Is there a gap in a qubit chain with the move 001 ↔ 010?

Each site of an infinite chain has the states |0⟩, |1⟩, and H = Σhᵢ, where hᵢ acts on 3 consecutive sites as P₁ + P₂, with orthogonal projectors on
P₁: 2|001⟩ − |010⟩
P₂: |110⟩
Bound Δ, the infimum of the positive spectrum over all finite defects and domain walls between zero-energy states.

All bounds are rounded outwards (lower ones down, upper ones up). The percentage width comes from the printed bounds, as does the percentage after “at least”, which is rounded down.

The moves conserve the count N(1). Up to period 3, the repeating patterns on which no term acts are 0 and 1.

Upper bounds. H maps a finite defect in such patterns only to other shapes and positions of it, and any positive level among these is at least Δ (z is the Bloch phase per step, tried at ±1). A search of hundreds of defects for low levels gave these examples:
- …111 00111 000… and …111 01011 000… form a closed class, which stays in place. On it 5H = [[14,−2], [−2,11]]. Here the lowest level is 2.
- …111 000… cannot move. On it H = 1.
- …000 1 000… only hops, in steps of 1. On it 5H = 5 − 2z − 2z⁻¹. At z = 1 this is 1/5.

On 4 sites, h₁+h₂ splits the strings on which it acts into connected classes:
0001 0010 0100: [[4,−2,0], [−2,5,−2], [0,−2,1]]/5, eigenvalues 0, 3/5, 7/5
0011 0101 (and 1 more with this spectrum): [[4,−2], [−2,1]]/5, eigenvalues 0, 1
0110 (and 3 more with this spectrum): 1

On 5 sites, h₁+h₂+h₃ has these classes:
00001 00010 00100 01000: [[4,−2,0,0], [−2,5,−2,0], [0,−2,5,−2], [0,0,−2,1]]/5, characteristic polynomial x(x − 1)(25x² − 50x + 17), eigenvalues 0, (5 − 2√2)/5, 1, (5 + 2√2)/5
00011 00101 00110 01001 01010: [[4,−2,0,0,0], [−2,5,0,−2,0], [0,0,9,0,−2], [0,−2,0,5,−2], [0,0,−2,−2,2]]/5, characteristic polynomial (x − 1)(625x⁴ − 2500x³ + 3025x² − 1050x + 64), eigenvalues 0.0769, 0.445, 1, 1.55, …
00111 01011 (and 1 more with this spectrum): [[4,−2], [−2,1]]/5, eigenvalues 0, 1
01100 (and 8 more with this spectrum): 1
10001 10010 10100: [[4,−2,0], [−2,5,−2], [0,−2,1]]/5, eigenvalues 0, 3/5, 7/5
11001 11010: [[9,−2], [−2,6]]/5, eigenvalues 1, 2

Lower bounds. Let εₘ be the least nonzero level of m consecutive terms with open ends. Terms more than 2 apart commute, so their products are ≥ 0, and ‖h‖ ≤ 1. Squaring the block and adding its translates, as Knabe did, then gives Δ ≥ (mεₘ − 2²)/(m − 2), which no length below makes positive. More flexibly, a semidefinite program makes Σᵢⱼhᵢhⱼ/(m − |i − j|) − γΣhᵢ/m + Y⊗1 − 1⊗Y ≥ 0 on the block, where Y acts on the excited states of m − 1 terms, within each class of strings that they connect. Over all translates Y cancels and only distant products are missing, so H² ≥ γH and Δ ≥ γ.
m | largest matrix | εₘ ≥ | in the class of | unknowns in Y | γ | seconds
3 | 5 | 0.0769 | 00011 | 9 | fails (≈ −0.32) | 0.02
4 | 9 | 0.0769 | 000111 | 38 | fails (≈ −0.23) | 0.03
5 | 14 | 0.0769 | 0001111 | 127 | 0.199999 | 0.2
6 | 28 | 0.0765 | 00000011 | – | not run | 0.03
7 | 48 | 0.0763 | 000000011 | – | not run | 0.05
8 | 90 | 0.0762 | 0000000011 | – | not run | 0.09
9 | 165 | 0.0762 | 00000000011 | – | not run | 0.2

What mattered at m = 5. Each version of that inequality is limited by a worst block state (uncertified), whose products at distance 0, 1, … add up to about the best γ, in units of its energy. With Y = 0 it has 25, 25, 25, 25, ≈0% of its energy on successive terms (averaged over degenerate states), whereas Y forces equal shares.
version | % of its energy in the leading parts of h | products by distance | γ
Y = 0 | P₁: 54, P₂: 46 | 1.000, −0.003, −1.534, ≈0, ≈0 | none
no products beyond distance 2 | P₁: 100 | 1.000, −0.800, ≈0 | 0.199999
full | P₁: 100 | 1.000, −0.800, ≈0, ≈0, ≈0 | 0.199999

So 0.199999 ≤ Δ ≤ 1/5, a width of under 0.001% of the upper bound. The level ε₉ ≤ 0.0763, with 44, 4, 46, 5, 1, <1, <1, ≈0, ≈0% of its energy on successive terms, lies at least 61% below Δ: the ends put it inside the bulk gap.